Barta bounds for the 2pπ level of NaHe¹²⁺ at R = 1.2

An electron in ℝ³ has H = −½Δ − 11/r_A − 2/r_B in atomic units, with A and B fixed 1.2 apart. With ξ = (r_A+r_B)/1.2 and η = (r_B−r_A)/1.2, 2pπ is ρe^(iφ)f(ξ)g(η), in cylindrical ρ and φ, where f has no node and g has no node. We enclose its energy E without any integral.

Bounds are rounded outwards (lower ones down, upper ones up). Gaps come from the printed bounds.

The atomic ψ = ρe^(iφ)exp(−(11/2)r_A) has Hψ/ψ = −121/8 − 2/r_B, which has no floor. With both cusps, ρe^(iφ)exp(−(11/2)r_A − r_B) has Hψ/ψ = −125/8 − (11/2)cos θ, where AB subtends θ at the electron, so −169/8 ≤ E ≤ −81/8.

For E = −(25/18)p², 2r_Ar_B(H−E) acts on fg as the sum of
X = −(ξ²−1)∂² − 4ξ∂ + p²(ξ²−1) − 15.6ξ and Y = −(1−η²)∂² + 4η∂ + p²(1−η²) − 10.8η.
X's lowest eigenvalue α and Y's lowest β grow with p and cancel at 2pπ, so α + β ≥ 0 at some p proves E ≥ −(25/18)p². By Barta's inequality they lie within the ranges of Xf/f and Yg/g for positive trial functions.

From below, take p = 3.51, t = (ξ−1)/(ξ+1) in [0,1), and f = (ξ+1)^(0.23) e^(−3.51ξ)h(t). Then Xf/f has the term (7.02×2.23 − 15.6)ξ ≥ 0.0546, and the rest is −2.075 − 0.283t − [t(1−t)²h″ + (2 − 15.58t − 0.46t²)h′]/h. Put h = exp(∫v dt) with v = 0.02. That makes the rest
−2.115 + 0.028t + 0.01t² − 0.0004t³,
which runs from −2.115 at t = 0 to −2.077 at 1. Adding the ξ term's 0.0546, α ≥ −2.06.
Put g = exp(∫v dη) with v = 2.76 + 0.59η. Then Yg/g = 12.320 − 10.8η − 12.320η² − (1−η²)(8.208 + 3.257η + 0.348η²) + 4η(2.76 + 0.59η)
= 4.113 − 3.017η − 2.101η² + 3.257η³ + 0.348η⁴,
whose turning and end values are 2.120 at η = −1, 4.784 at −0.39, 2.152 at 0.76 and 2.600 at 1. So β ≥ 2.12, α + β ≥ 0.06, and E ≥ −(25/18)(3.51)² ≥ −17.12. Here and below, coefficients are shown rounded, but each step and value uses the exact ones.

From above, take p = 3.465, and f = (ξ+1)^(0.25) e^(−3.465ξ)h(t). Then Xf/f has the term (6.93×2.25 − 15.6)ξ ≤ −0.0075, and the rest is −2.2325 − 0.3125t − [t(1−t)²h″ + (2 − 15.36t − 0.5t²)h′]/h. Put h = exp(∫v dt) with v = 0.02. That makes the rest
−2.2725 − 0.0057t + 0.0108t² − 0.0004t³,
whose turning and end values are −2.2725 at t = 0, −2.2733 at 0.27 and −2.2678 at 1. Adding the ξ term's −0.0075, α ≤ −2.275.
Put g = exp(∫v dη) with v = 3.15 + 0.11η. Then Yg/g = 12.0062 − 10.8η − 12.0062η² − (1−η²)(10.0325 + 0.693η + 0.0121η²) + 4η(3.15 + 0.11η)
= 1.9737 + 1.107η − 1.5458η² + 0.693η³ + 0.0121η⁴,
whose turning and end values are −1.3600 at η = −1, 2.2328 at 0.62, 2.2296 at 0.83 and 2.2400 at 1. So β ≤ 2.240, α + β ≤ −0.035, and E ≤ −(25/18)(3.465)² ≤ −16.675.

At p = 3.51, α's floor −2.06 becomes −2.31 without the coefficient 0.02. At p = 3.51, β's floor 2.12 becomes −8.44 without the coefficient 2.76 and −0.24 without the coefficient 0.59. Without (ξ+1)^(0.23), Xf/f would fall like −1.56ξ and give no bound.

Tuning p and the polynomials in the two exponents, of the listed degrees in t and η, gives these bounds on E. It starts from a fit to the finite-difference results below. The slack is how far the floors lie under α and β at the true p.
degrees | lower | upper | gap/(−E) | slack under α, β | time
0, 0 | −53.9 | −5.9 | 287% | 0.3, 13 | 4 ms
0, 1 | −21.2 | −16.6 | 27% | 0.3, 2 | 40 ms
1, 2 | −16.99 | −16.72 | 1.6% | 6×10⁻⁵, 0.2 | 80 ms
1, 3 | −16.781 | −16.739 | 0.25% | 6×10⁻⁵, 0.03 | 80 ms
2, 4 | −16.7472 | −16.7422 | 0.030% | <10⁻⁶, 0.004 | 90 ms
3, 6 | −16.74299 | −16.74280 | 0.0011% | <10⁻⁶, 0.0001 | 0.2 s
4, 8 | −16.7428816 | −16.7428750 | 3.9×10⁻⁵% | <10⁻⁶, 4×10⁻⁶ | 0.2 s

Finite differences, uncertified, give E ≈ −16.7429 and α = −β ≈ −2.245. At degree 2, the best Yg/g touches its floor at −1.00 (weight 0.06) and 0.75 (weight 0.94), the weights being the Lagrange multipliers of the search for the highest floor. As a distribution these have ⟨η⟩ = 0.65 and ⟨η²⟩ = 0.59, against the true 0.72 and 0.55.